Local energies of the spin-(½, 1) Ising asymmetric sawtooth chain with single-ion anisotropy and a field along x

Each cell n ∈ ℤ has spins aₙ and bₙ of lengths ½ and 1 (ħ = 1), and

H = Σₙ [aᶻₙbᶻₙ + 0.5 bᶻₙaᶻₙ₊₁ + 0.75 aᶻₙaᶻₙ₊₁ − 0.5 [(bᶻₙ)² + aˣₙ + bˣₙ]].

Bound the ground-state energy per cell, e, by Barta's inequality with Jastrow functions.

Bounds are rounded outwards (lower ones down, upper ones and ⟨H⟩ up), but values after ≈ are rounded to the nearest. Gaps come from the printed bounds.

No off-diagonal element in the z basis is positive. The ground state is then nonnegative, so for any ψ > 0, e is an average of the local energy Hψ/ψ per cell over configurations, and at least its minimum. For spins of length s and z component m, put ψ = φ Π √binomial(2s, s + m). A step from m to m ± 1 then contributes s ∓ m in place of a square root. A pattern lists the sites in the order a₁, b₁, a₂, … and repeats. In patterns, +, 0 and − are m = 1, 0 and −1.

For φ = 1 the local energy is −0.3125 on ↑+, −0.5625 on ↑0, −1.8125 on ↑−, −0.4375 on ↑+↑0, −1.4375 on ↑+↓+ and −1.6875 on ↑−↓+, and a search of all patterns finds nothing lower than −1.8125.

For φ = Πₙ u^((bᶻₙ)²), lowering aᶻₙ multiplies φ by 1; lowering bᶻₙ, by u^(−2bᶻₙ + 1) (with the values before the move).

pattern | local energy | at u = 11/5
↑+ | 0.1875 − 0.5u⁻¹ | −0.0398
↑0 | −0.0625 − 0.5u | −1.1625
↑− | −1.3125 − 0.5u⁻¹ | −1.5398
↑+↑0 | 0.0625 − 0.25(u⁻¹ + u) | −0.6011
↑0↓+ | −0.8125 − 0.25(u⁻¹ + u) | −1.4761
↑0↓0 | −0.4375 − 0.5u | −1.5375

Each piece of the local energy depends on at most three consecutive spins, so a configuration is a path through overlapping words, and the lowest is a cycle. The table shows a few, including the lowest from a search of them all, the pattern ↑−, so e ≥ −271/176 ≈ −1.5398.

For φ = Πₙ u^(2 aᶻₙbᶻₙ) v^((bᶻₙ)²) w^(2 bᶻₙaᶻₙ₊₁), lowering aᶻₙ multiplies φ by u^(−2bᶻₙ) w^(−2bᶻₙ₋₁); lowering bᶻₙ, by u^(−2aᶻₙ) v^(−2bᶻₙ + 1) w^(−2aᶻₙ₊₁).

pattern | local energy | at u = 7/10, v = 7/4, w = 9/10
↑+ | 0.4375 − 0.25u⁻²w⁻² − 0.5u⁻¹v⁻¹w⁻¹ | −0.6459
↑0 | −0.0625 − 0.25(u⁻¹vw⁻¹ + uvw) | −1.0326
↑− | −1.0625 − 0.5uv⁻¹w − 0.25u²w² | −1.3417
↑+↑0 | 0.3125 − 0.125(u⁻² + u⁻¹vw⁻¹ + w⁻² + uvw) − 0.25u⁻¹v⁻¹w⁻¹ | −0.8087
↑+↓+ | −0.6875 − 0.125(u⁻²w⁻² + u²w²) − 0.25(u⁻¹v⁻¹w + uv⁻¹w⁻¹) | −1.34684
↑0↓+ | −0.5625 − 0.125(u⁻¹vw + w⁻² + uvw⁻¹ + u²) − 0.25uv⁻¹w⁻¹ | −1.3406
↑0↓0 | −0.4375 − 0.25(u⁻¹vw + uvw⁻¹) | −1.3403

With words of three spins, the search finds no cycle below the pattern ↑+↓+, so e ≥ −1.3469.

For φ = Πₙ u^(2 aᶻₙbᶻₙ) v^(2 (aᶻₙaᶻₙ₊₁ + bᶻₙaᶻₙ₊₁)) w^((bᶻₙ)²) t^(bᶻₙbᶻₙ₊₁), lowering aᶻₙ multiplies φ by u^(−2bᶻₙ) v^(−2aᶻₙ₋₁ − 2bᶻₙ₋₁ − 2aᶻₙ₊₁); lowering bᶻₙ, by u^(−2aᶻₙ) v^(−2aᶻₙ₊₁) w^(−2bᶻₙ + 1) t^(−bᶻₙ₋₁ − bᶻₙ₊₁).

pattern | local energy | at u = 5/8, v = 11/13, w = 12/7, t = 12/11
↑+ | 0.4375 − 0.25u⁻²v⁻⁴ − 0.5u⁻¹v⁻¹w⁻¹t⁻² | −1.2744
↑0 | 0.1875 − 0.25(u⁻¹v⁻¹w + v⁻² + uvw) | −1.1987
↑− | −1.0625 − 0.5uvw⁻¹t⁻² − 0.25u² | −1.2898
↑+↑0 | 0.3125 − 0.125(u⁻²v⁻² + u⁻¹v⁻¹wt⁻² + v⁻⁴ + uvwt²) − 0.25u⁻¹v⁻¹w⁻¹ | −1.1294
↑+↓+ | −0.6875 − 0.125(u⁻² + u²v⁴) − 0.25(u⁻¹vw⁻¹t⁻² + uv⁻¹w⁻¹t⁻²) | −1.2889
↑−↓+ | −0.9375 − 0.5uv⁻¹w⁻¹t² − 0.25u² | −1.2915
↑+↓+↑− | −0.8125 − (1/12)(u⁻²v² + u²v⁻² + u²v⁴) − (1/6)(u⁻¹vw⁻¹ + uv⁻¹w⁻¹ + uvw⁻¹t²) | −1.29202
↑0↓+↑− | −35/48 − (1/12)(u⁻¹vw + v² + uv⁻¹w + u²v⁻² + u²v²) − (1/6)(uv⁻¹w⁻¹t + uvw⁻¹t) | −1.2910

With words of five spins, the search finds no cycle below the pattern ↑+↓+↑−, so e ≥ −1.2921.

A matrix-product state of bond dimension 16 gives e ≤ −1.27593. Each row below optimizes one factor for every product of z components of its type and of even degree. Distances count places in the order above. The factors printed above were simplified, so a row of the same type can do better. A gap is the distance to −1.27593 as a fraction of that bound's depth below the infinite-temperature energy of −1/3.

products | factors | e ≥ | gap | some lowest patterns | ⟨H⟩ in ψ | time
one site | 1 | −1.5394 | 28% | ↑−, ↓+, ↑0↓0 | −1.040 | 0.01 s
pairs, distance ≤ 1 | 3 | −1.343 | 7.1% | ↑−, ↓+, ↑+↓+ | −1.247 | 0.01 s
pairs, distance ≤ 2 | 5 | −1.291 | 1.6% | ↑+, ↑−, ↓+ | −1.2739 | 0.03 s
pairs, distance ≤ 3 | 7 | −1.289 | 1.4% | ↑−, ↓+, ↑+↓+ | −1.2742 | 0.05 s
pairs, distance ≤ 4 | 9 | −1.288 | 1.3% | ↑−, ↓+, ↑−↓+ | −1.2743 | 0.2 s
pairs, distance ≤ 5 | 11 | −1.288 | 1.3% | ↑−, ↓+, ↑0↑−↑− | not computed | 0.8 s
degree ≤ 4, distance ≤ 2 | 9 | −1.2846 | 0.92% | ↑+, ↑−, ↓+ | −1.2747 | 0.06 s
degree ≤ 4, distance ≤ 3 | 19 | −1.2798 | 0.41% | ↑−, ↓+, ↓0 | −1.27579 | 0.3 s

So local energies and that state give −1.2798 ≤ e ≤ −1.27593. The lower bound comes from the optimized factors of the row “degree ≤ 4, distance ≤ 3”, by a separate certificate that is not printed. For comparison, locally translation-invariant density matrices on five spins give e ≥ −1.27663 (0.2 s), a gap of 0.00070, which is 5.5 times narrower than the 0.00387 of local energies. Altogether, with those density matrices, −1.27663 ≤ e ≤ −1.27593.